Extinction rate of a population with splitting and erosion

Each site of an infinite chain is empty (0) or holds a particle (1). Strings of adjacent sites change as follows:
1 → 0 at rate 1
010 → 101 at rate 0.5
10 → 00 and 01 → 00 at rate 1.5 each
Bound the gap α above the empty state: the supremum of the rates at which the mean particle number decays exponentially from every finite start.

Bounds are rounded outwards (lower ones down, upper ones up). Percentages come from the printed bounds.

Let [w] count the occurrences of a pattern w, with * for any site, and let a prime denote the expected rate of change. Empty sites can be eliminated, as in [10] = [1] − [11]. Then
[1]′ = −3.5[1] + 2[11] + 0.5[111]
[11]′ = −5[11] + [1*1] + 2[111] − 0.5[1*11] − 0.5[11*1] + [1111]
[1*1]′ = 0.5[1] − [11] − 9[1*1] + 4.5[111] + [1**1] + 1.5[1*11] + 1.5[11*1] − [1111] − 0.5[1**11] + 0.5[1*111] − 0.5[11**1] + 0.5[111*1]
[111]′ = −6[111] + 0.5[1*11] + 0.5[11*1] + 2[1111] − [11*11] + [11111]

Lower bounds. These equations need not close. It is enough to find a combination F, at least a multiple of the particle number, with F′ ≤ −γF in every finite configuration; then α ≥ γ.
- F = [1] has F′ = −3.5[1] + 2[11] + 0.5[111]. On the configurations 1, 11, 101, 111, 1001, 1011, 1101, 1111, −F′/F is 3.50, 2.50, 3.50, 2.00, 3.50, 2.83, 2.83, 1.75. In general −F′ − F = 2.5[01] + 0.5[011] ≥ 0, so α ≥ 1.
- F = 11[1] + 20[11] has F′ = −38.5[1] − 78[11] + 20[1*1] + 45.5[111] − 10[1*11] − 10[11*1] + 20[1111]. On the configurations 1, 11, 101, 111, 1001, 1011, 1101, 1111, −F′/F is 3.50, 3.69, 2.59, 2.82, 3.50, 3.46, 3.46, 2.47. In general −F′ − 1.64F = 0.16[1] + 0.3[01] + 85.5[011] + 10[0010] + 10[0100] ≥ 0, so α ≥ 1.64.
- F = 10[1] + [11] + 6[1*1] + 50[111] = 10[1] + [11] + 6[101] + 56[111] has F′ = −32[1] + 9[11] − 53[1*1] − 266[111] + 6[1**1] + 33.5[1*11] + 33.5[11*1] + 95[1111] − 3[1**11] + 3[1*111] − 3[11**1] − 50[11*11] + 3[111*1] + 50[11111]. On the configurations 1, 11, 101, 111, 1001, 1011, 1101, 1111, −F′/F is 3.20, 2.62, 4.50, 4.51, 2.90, 2.72, 2.72, 3.68. In general −F′ − 2.59F = 0.1[1] + 0.37[11] + 0.04[011] + 0.96[101] + 168[0111] + 3[00010] + 3[01000] + 42.5[01010] + 13.5[11011] ≥ 0, so α ≥ 2.59.

Upper bounds. Ending the process once its particles span more than 3 sites only speeds the decay. The shapes 1, 11, 101, 111 then have the generator G = [[−4.5,0,0.5,0], [5,−5,0,0], [8,0,−9,0], [0,5,1,−6]]. The vector f = (2, 7, 3, 16) has −Gf = (7.5, 25, 11, 58) ≤ 3.75f, so α ≤ 3.75. Widths 2, 4, 6, 9, 12 with f optimized give 4.50, 3.455, 3.3922, 3.39001, 3.39000 (the last in 3 s).

An F with F′ ≥ −γF likewise gives α ≤ γ. Linear programs over the patterns up to each length, verified in integers, give:
length | α ≥ | α ≤ | seconds
1 | 1.00 | 3.50 | 0.2
2 | 1.64 | 3.50 | 0.2
3 | 2.60 | 3.413 | 0.2
4 | 3.300 | 3.404 | 0.2
5 | 3.3835 | 3.39094 | 0.4
6 | 3.38908 | 3.39009 | 0.7
8 | 3.38996 | 3.39000 | 18

So 3.38996 ≤ α ≤ 3.39000, a width of 0.0012% of the upper bound. Counts of single sites reach 29% of the upper bound.